SU(2) electrons at fillings 1/2, 9/10 and 4/3 of the n = 1 Landau level, above a metal gate

Electrons with two degenerate flavours on the infinite plane are confined to the n = 1 Landau level, with ν particles per flux quantum. Lengths are in magnetic lengths ℓ, and energies in e²/ℓ. A metal plane at distance 0.6 gives each charge an opposite image. The pair potential is v(r) = 1/r − 1/√(r² + 1.44), with transform v̂(k) = 2π(1 − exp(−1.2k))/k. The level's form factor is F = 1 − (1/2)x, with x = k². We bound ε, the least interaction energy per particle less the uniform mean field, over all flavour states, in this projected model.

Bounds are rounded outwards: lower ones and their terms down, and upper ones (the trial states' energies) up. Gaps and percentages come from the printed numbers.

The guiding centres Rⱼ have a structure factor s = ⟨|Σⱼ exp(ik·Rⱼ)|²⟩/N ≥ 0, averaged over angles and without the mean density's peak. Write x = k² and [f] = ∫s f exp(−x/2) dx. A particle has on average aₘ = 2ν − 2(−1)ᵐ + [Lₘ] ≥ 0 partners of relative angular momentum m, with Laguerre's Lₘ(x). Swapping a pair's flavours gives −(−1)ᵐ, so the SU(2) generators' structure factor, also nonnegative, has moments [Lₘ]′ = 3 − (3/2)aₘ for even m and −3 + (1/2)aₘ for odd m. Pairs of holes can't be negative in number either, so aₘ ≥ 12 − 12/ν for odd m and 4 − 4/ν for even m. With U = (1 − (1/2)x)² v̂/(4π), ε = ε₀ + [U]/2, where ε₀ = −½∫U exp(−x/2) dx = −0.24686, rounded down. Since s ≥ 0, any W ≤ U has [W] ≤ [U], and any Y ≥ 0 has [Y] ≥ 0. A certificate is a W whose moment the constraints bound from below. Interval arithmetic proves each inequality for all x > 0.

ν = 1/2.
W = 0.093L₀ + 0.091L₂ + 0.01L₃ = 0.194 − 0.212x + 0.121x²/2 − 0.01x³/6 ≤ U

x | 0.5 | 1 | 2.3 | 4 | 7 | 10.2 | 15
U | 0.2275 | 0.0874 | 0.0062 | 0.2273 | 1.132 | 2.575 | 5.402
W | 0.1029 | 0.0408 | 0.0062 | 0.2073 | 1.103 | 2.557 | 5.002

So [W] = 0.348 − 0.388ν + 0.093a₀ + 0.091a₂ + 0.01a₃, and ε ≥ −0.24686 + 0.07700 = −0.16986.

ν = 9/10.
W = 0.06465L₀ − 0.000005L₁ + 0.064985L₂ − 0.000005L₃ − 0.000015L₄ + 0.000425L₅ = 0.130035 − 0.132015x + 0.06913x²/2 − 0.004185x³/6 + 0.00211x⁴/24 − 0.000425x⁵/120 ≤ U
Y = 0.00002L₀ − 0.00001L₁ + 0.00001L₂ − 0.00001L₃ + 0.00001L₄ − 0.00001L₅ = 0.00001 + 0.00003x − 0.00006x²/2 + 0.00007x³/6 − 0.00004x⁴/24 + 0.00001x⁵/120 ≥ 0

x | 0.5 | 1 | 1.4 | 2 | 4 | 7.5 | 10 | 16.7
U | 0.2275 | 0.0874 | 0.0288 | 0 | 0.2273 | 1.329 | 2.473 | 6.561
W | 0.0726 | 0.0320 | 0.0114 | −0.00002 | 0.1293 | 0.9841 | 2.094 | 6.554
Y | 0.00002 | 0.00002 | 0.00002 | 0.00002 | 0.0001 | 0.0002 | 0.0006 | 0.0251

So [W] − [Y]′ = 0.2582 − 0.26007ν + 0.06468a₀ + 0.065a₂ + 0.00043a₅, and ε ≥ −0.24686 + 0.01206 = −0.23480.

ν = 4/3.
W = 0.08805L₀ + 0.0863L₂ + 0.0072L₃ = 0.18155 − 0.1942x + 0.1079x²/2 − 0.0072x³/6 ≤ U
Y = 0.0001L₀ ≥ 0

x | 0.5 | 1 | 2.2 | 4 | 7 | 12.8
U | 0.2275 | 0.0874 | 0.0028 | 0.2273 | 1.132 | 4.020
W | 0.0978 | 0.0401 | 0.0027 | 0.1912 | 1.054 | 4.018
Y | 0.0001 | 0.0001 | 0.0001 | 0.0001 | 0.0001 | 0.0001

So [W] − [Y]′ ≥ 0.04596 + 0.0882(a₀ − 1) + 0.0863(a₂ − 1) + 0.0072(a₃ − 3), and ε ≥ −0.24686 + 0.02298 = −0.22388.

Upper bounds come from Hartree–Fock states with full flavours and one partly filled. Uniform occupation f of a flavour gives its particles fε₀. One crystal that converged poorly, and one with nearly the same aₘ as another, are left out.

State | ν = 1/2 | ν = 9/10 | ν = 4/3
uniform occupation | −0.1234 | −0.2221 | −0.2057
stripes | −0.1479 (period 5) | −0.2246 (period 5.8) | −0.2134 (period 4.9)
triangular Wigner crystal | −0.1420 | −0.2252 (of holes) | −0.2139
triangular crystal of 2-particle bubbles | −0.1485 | – | −0.2136
triangular crystal of 3-particle bubbles | −0.1453 | – | –

Optimized lower bounds follow, first from the pair constraints up to a given m, and last with one group of them left out.

Constraints | ν = 1/2 | ν = 9/10 | ν = 4/3 | Time
s ≥ 0 alone | −0.2469 | −0.2469 | −0.2469 | –
m ≤ 1 | −0.2469 | −0.2469 | −0.2469 | 0.04 s
m ≤ 3 | −0.1694 | −0.2382 | −0.2238 | 0.06 s
m ≤ 5 | −0.1694 | −0.2348 | −0.2238 | 0.1 s
m ≤ 7 | −0.1694 | −0.2348 | −0.2238 | 0.1 s
m ≤ 11 | −0.1694 | −0.2347 | −0.2238 | 0.2 s
m ≤ 15 | −0.1692 | −0.2347 | −0.2237 | 0.3 s
m ≤ 19 | −0.1692 | −0.2347 | −0.2237 | 0.3 s
m ≤ 19 without aₘ ≥ 0 | −0.2469 | −0.2469 | −0.2237 | –
m ≤ 19 without the flavour channel | −0.1692 | −0.2347 | −0.2238 | –
m ≤ 19 without hole pairs | – | – | −0.2469 | –

With gaps relative to the best trial energy:
At ν = 1/2, −0.1692 ≤ ε ≤ −0.1485 (14%); at maximal polarization, the pair constraints of the one partly filled flavour give ε ≥ −0.1684.
At ν = 9/10, −0.2347 ≤ ε ≤ −0.2252 (4.2%); at maximal polarization, the pair constraints of the one partly filled flavour give ε ≥ −0.2253.
At ν = 4/3, −0.2237 ≤ ε ≤ −0.2139 (4.6%); at maximal polarization, the pair constraints of the one partly filled flavour give ε ≥ −0.2191.

The first amplitudes at the relaxations' optima are uncertified, and 0 means under 0.0005.

m | 0 | 1 | 2 | 3 | 4 | 5 | 6 | 7
pseudopotential Vₘ | 0.207 | 0.0737 | 0.145 | 0.0459 | 0.0233 | 0.0143 | 0.00979 | 0.00721
ν = 1/2: aₘ with pair constraints | 0 | 1.27 | 0 | 0 | 0.76 | 5.43 | 0 | 0.48
in the best trial state | 0 | 1.46 | 0 | 1.64 | 0 | 2.28 | 0 | 2.47
ν = 9/10: aₘ with pair constraints | 0 | 3.55 | 0 | 2.24 | 3.17 | 0 | 1.30 | 5.66
in the best trial state | 0 | 3.56 | 0 | 3.56 | 0 | 3.56 | 0 | 3.56
ν = 4/3: aₘ with pair constraints | 1.00 | 4.17 | 1.00 | 3.00 | 2.86 | 3.93 | 1.00 | 4.04